Classical spins with Dzyaloshinskii–Moriya terms on the Lieb lattice, with J₁ and D₁

The infinite Lieb lattice consists of the integer points (x, y) with no odd coordinate (type A) or one (type B), with metric R² = x² + y². Each site has a classical unit vector S in three dimensions, and each pair of class 1 has the energy J₁ S·S′ + D₁ n·(S×S′). For the separation (x, y) from S to S′, n is the shortest integer vector along (x, y, 0).

class | R² | example | pairs per site
1 | 1 | (0,0) to (1,0), A–B | 4/3

Bound the ground-state energy per site, E₀, for (J₁, D₁) = (−6, −1), (−1, 4), (1, −2) and (1, −6).

Decimal bounds are rounded outwards (lower ones down, upper ones up). Gaps come from the printed bounds.

The Luttinger–Tisza method relaxes |S| = 1 on every site to ⟨|S|²⟩ = 1 on average. The energy is then a quadratic form in Fourier modes, so E₀ ≥ min λ(k), where λ is the lowest eigenvalue of Λ = ½ Σ M e^(ik·r), summed over the separations r from one sublattice to another, with M the matrix of a bond S·MS′. Here k·r = ux + vy, and the sublattices are those of (0,0), (0,1) and (1,0). The nonzero upper entries are
Λ(1x,2x) = Λ(1y,2y) = Λ(1z,2z) = J₁ cos v
Λ(1x,2z) = −D₁ i sin v
Λ(1x,3x) = Λ(1y,3y) = Λ(1z,3z) = J₁ cos u
Λ(1y,3z) = D₁ i sin u
Λ(1z,2x) = D₁ i sin v
Λ(1z,3y) = −D₁ i sin u

Symmetric points of the zone, with some exact eigenvalues, are:
k₁ = (0°, 0°): 0 (×3), and six more
k₂ = (90°, 0°): −J₁, 0, J₁, and six more
k₃ = (90°, 90°): −D₁ (×2), 0 (×3), D₁ (×2), and two more

For (−6, −1), the largest singular value of M is √37 in class 1, so term by term E₀ ≥ −(4/3)·√37 ≥ −8.1104.
In floating point, λ = −8.4853, −6.0828, −1.4142 at the symmetric points. The least found is −8.5444, at k = (6.8°, 6.8°). That is weaker than the bound so far. The eigenvector there would need |S|² = (3/2, 3/4, 3/4) on the sublattices.
Lyons and Kaplan fix ⟨|S|²⟩ on each type of site, so a shift of Λ’s diagonal that sums to zero costs unit spins nothing. Adding 201/50 on A and −201/100 on B lifts the least λ to −8.0557, at k = (6.8°, 6.8°). A grid of N steps along each reciprocal period misses at most B(2π/N)²/8, where B sums bounds on Λ's second derivatives in those phases. With B = 7/2, the grid N = 8192 (refined only where needed, in interval arithmetic) has the least λ = −8.0557, and so proves E₀ ≥ −8.0558, in 0.4 s.
Coplanar spins at azimuth k·r + φ on the site at r (one φ for each sublattice), with k = (6.7°, 6.7°), φ = (0°, 0°, 0°), all at polar angle 90° (as whenever none is given), turning right-handedly about (1,1,0) and averaged over a common phase, have energies per site, coupling by coupling, of (−7.94537, −0.11000) and E ≤ −8.0553. So −8.0558 ≤ E₀ ≤ −8.0553. Relative to the size of the upper bound, the gaps were 0.68% (terms) and 0.0062% (Lyons–Kaplan).

For (−1, 4), the largest singular value of M is √17 in class 1, so term by term E₀ ≥ −(4/3)·√17 ≥ −5.50.
Here λ = −1.4142, −4.1231, −5.6569 at the symmetric points. The least found is −5.6569, at k₃. That is weaker than the bound so far. The eigenvector at (90°, 90°) would need |S|² = (3/2, 3/4, 3/4) on the sublattices.
Adding 8/3 on A and −4/3 on B lifts the least λ to −16/3, at k₃. With B = 5/2, the grid N = 8192 has the least λ = −16/3, and so proves E₀ ≥ −5.3334.
Noncoplanar spins with periods (2,2), (2,−2), pointing along [0,0,1] at (0,0); [0,1,0] at (1,0); [−1,0,0] at (0,1); [0,0,−1] at (2,0); [0,−1,0] at (3,0); [1,0,0] at (2,1), have energies (0, −16/3) and E = −16/3. So −5.3334 ≤ E₀ ≤ −16/3. The gaps were 3.1% (terms) and 0.0013% (Lyons–Kaplan, all from the grid and rounding).

For (1, −2), the largest singular value of M is √5 in class 1, so term by term E₀ ≥ −(4/3)·√5 ≥ −2.99.
Here λ = −1.4142, −2.2361, −2.8284 at the symmetric points. The least found is −2.8419, at k = (73.2°, 73.2°). With B = 3/2, the grids N = 8, 64, 8192 have the least λ = −2.8361, −2.84186, −2.84186, and so prove E₀ ≥ −2.96, −2.8437, −2.8419, in 0.3 s. The eigenvector there would need |S|² = (3/2, 3/4, 3/4) on the sublattices.
Adding 67/50 on A and −67/100 on B lifts the least λ to −2.6793, at k = (73.2°, 73.2°). With B = 3/2, the grid N = 8192 has the least λ = −2.6793, and so proves E₀ ≥ −2.6794, in 0.3 s. The eigenvector there is elliptical, with axis ratio 0.37 on the first sublattice.
Noncoplanar spins with periods (2,2), (2,−2), pointing along [0,0,1] at (0,0); [0,−1,0] at (1,0); [1,0,0] at (0,1); [0,0,−1] at (2,0); [0,1,0] at (3,0); [−1,0,0] at (2,1), have energies (0, −8/3) and E = −8/3. So −2.6794 ≤ E₀ ≤ −8/3. The gaps were 12% (terms), 6.6% (Luttinger–Tisza) and 0.48% (Lyons–Kaplan).

For (1, −6), the largest singular value of M is √37 in class 1, so term by term E₀ ≥ −(4/3)·√37 ≥ −8.12.
Here λ = −1.4142, −6.0828, −8.4853 at the symmetric points. The least found is −8.4853, at k₃. That is weaker than the bound so far. The eigenvector at (90°, 90°) would need |S|² = (3/2, 3/4, 3/4) on the sublattices.
Adding 4 on A and −2 on B lifts the least λ to −8, at k₃. With B = 7/2, the grid N = 8192 has the least λ = −8, and so proves E₀ ≥ −8.0001.
Noncoplanar spins with periods (2,2), (2,−2), pointing along [0,0,1] at (0,0); [0,−1,0] at (1,0); [1,0,0] at (0,1); [0,0,−1] at (2,0); [0,1,0] at (3,0); [−1,0,0] at (2,1), have energies (0, −8) and E = −8. So −8.0001 ≤ E₀ ≤ −8. The gaps were 1.5% (terms) and 0.0013% (Lyons–Kaplan, all from the grid and rounding).